Ising complete graph of six spins with a mode that stretches one bond and shortens another

With Pauli matrices X, Y, Z, and no cut-off on the quanta, whose energy is the unit,
H = h + a†a + gV(a + a†), g = 1,
h = 0.25(X₁ + X₂ + X₃ + X₄ + X₅ + X₆) − 0.25(Z₁Z₂ + Z₁Z₃ + Z₁Z₄ + Z₁Z₅ + Z₁Z₆ + Z₂Z₃ + Z₂Z₄ + Z₂Z₅ + Z₂Z₆ + Z₃Z₄ + Z₃Z₅ + Z₃Z₆ + Z₄Z₅ + Z₄Z₆ + Z₅Z₆),
V = Z₁Z₂ − Z₃Z₆.
Enclose the lowest energy E.

Bounds are rounded outwards (lower ones down, upper ones up). Gaps come from the printed numbers.

h has the lowest level −3.901. With |A|² = A†A, dropping |a + gV|² leaves h − V² ≥ −5.553, where
V² = 2 − 2Z₁Z₂Z₃Z₆.
The bound ignores the commutators
C = [h, V] = −0.5i(Y₁Z₂ + Z₁Y₂ − Y₃Z₆ − Z₃Y₆),
D = [V, C] = −X₁ − X₂ − X₃ − X₆,
C†C = 1 + 0.5(X₁X₂ + X₃X₆) − 0.5(Y₁Z₂Y₃Z₆ + Y₁Z₂Z₃Y₆ + Z₁Y₂Y₃Z₆ + Z₁Y₂Z₃Y₆).

Eigenstates have ⟨[H, Va]⟩ = ⟨(C − V)a − gV²⟩ = 0. Adding cg times this and its adjoint turns the square into |a + g(1 − c)V − gcC|², and leaves h − g²[(1 + c²)V² − c(1 − c)D + c²C†C]. Its lowest level, a lower bound on E for any c, is at least −5.511 at c = 0.03, −5.492 at 0.05, −5.471 at 0.1, −5.488 at 0.15 and −5.604 at 0.2 (near the best of eleven values tried, 10 ms in all). For c = 0.1 the operator is
h − 1.01V² + 0.09D − 0.01C†C = −2.03 + 0.16(X₁ + X₂ + X₃ + X₆) + 0.25(X₄ + X₅) − 0.005(X₁X₂ + X₃X₆) − 0.25(Z₁Z₂ + Z₁Z₃ + Z₁Z₄ + Z₁Z₅ + Z₁Z₆ + Z₂Z₃ + Z₂Z₄ + Z₂Z₅ + Z₂Z₆ + Z₃Z₄ + Z₃Z₅ + Z₃Z₆ + Z₄Z₅ + Z₄Z₆ + Z₅Z₆) + 0.005(Y₁Z₂Y₃Z₆ + Y₁Z₂Z₃Y₆ + Z₁Y₂Y₃Z₆ + Z₁Y₂Z₃Y₆) + 2.02Z₁Z₂Z₃Z₆.

The adiabatic bound works with the coordinate q = (a + a†)/2 instead. The zero-point energy of an oscillator of frequency κ gives a†a ≥ (1 − κ²)q² − (1 − κ)/2, and what is left can be minimized at each q. The lowest level of h + 2qV is concave in q, so it lies above its chords, and its slope is at most 4 in size. At q = 0, ±0.4, …, ±2.4 it is at least −3.901, −3.962, −4.727, −6.227, −7.798, −9.383, −10.974. With κ = 0.05 the worst piece is −1.458 − 3.9625q + 0.9975q² − 0.475, at q ≈ 1.986, so E ≥ −5.869. A finer and wider grid gives −5.868 at κ = 0.05, and a coherent state at q = 2 gives E ≤ −5.382.

Ritz gives −3.973 with 1 quantum, −4.132 with 2, −4.800 with 4, −5.330 with 8 and −5.3883419 with 16. From below, E ≥ x if every 64×64 pivot Fₙ = h + n − x − (n + 1)g²VFₙ₊₁⁻¹V is positive, where a completed square shows Fₙ ≥ n/2 for large n. With that and Ritz at 29 quanta, E is in [−5.3883518, −5.3883517] (0.1 s). Relative to the shift from h's level (≈ 1.49) the gaps are 11% (square), 5.5% (commutator) and 32% (adiabatic).

uncertified means | h | V² | D | C†C
lowest level at c = 0 | −1.90 | 3.65 | 1.62 | 0.56
at c = 0.1 | −1.69 | 3.83 | 1.13 | 0.50
Ritz state, with ⟨a†a⟩ ≈ 3.9 | −1.46 | 3.96 | 0.45 | 1.57

As g varies, with the lower bounds on the left:
g | square | commutator (c) | adiabatic (κ) | E | coherent state
0.25 | −3.912 | −3.906 (0.2) | −3.931 (0.94) | [−3.904, −3.903] | −3.900
0.5 | −3.963 | −3.930 (0.2) | −4.026 (0.75) | [−3.916, −3.915] | −3.900
0.75 | −4.244 | −4.099 (0.25) | −4.251 (0.3) | [−3.983, −3.982] | −3.900
1 | −5.553 | −5.471 (0.1) | −5.868 (0.05) | [−5.389, −5.388] | −5.382
1.5 | −10.412 | −10.383 (0.05) | −10.852 (0.05) | [−10.355, −10.354] | −10.353
2 | −17.376 | −17.360 (0.02) | −17.845 (0) | [−17.345, −17.344] | −17.344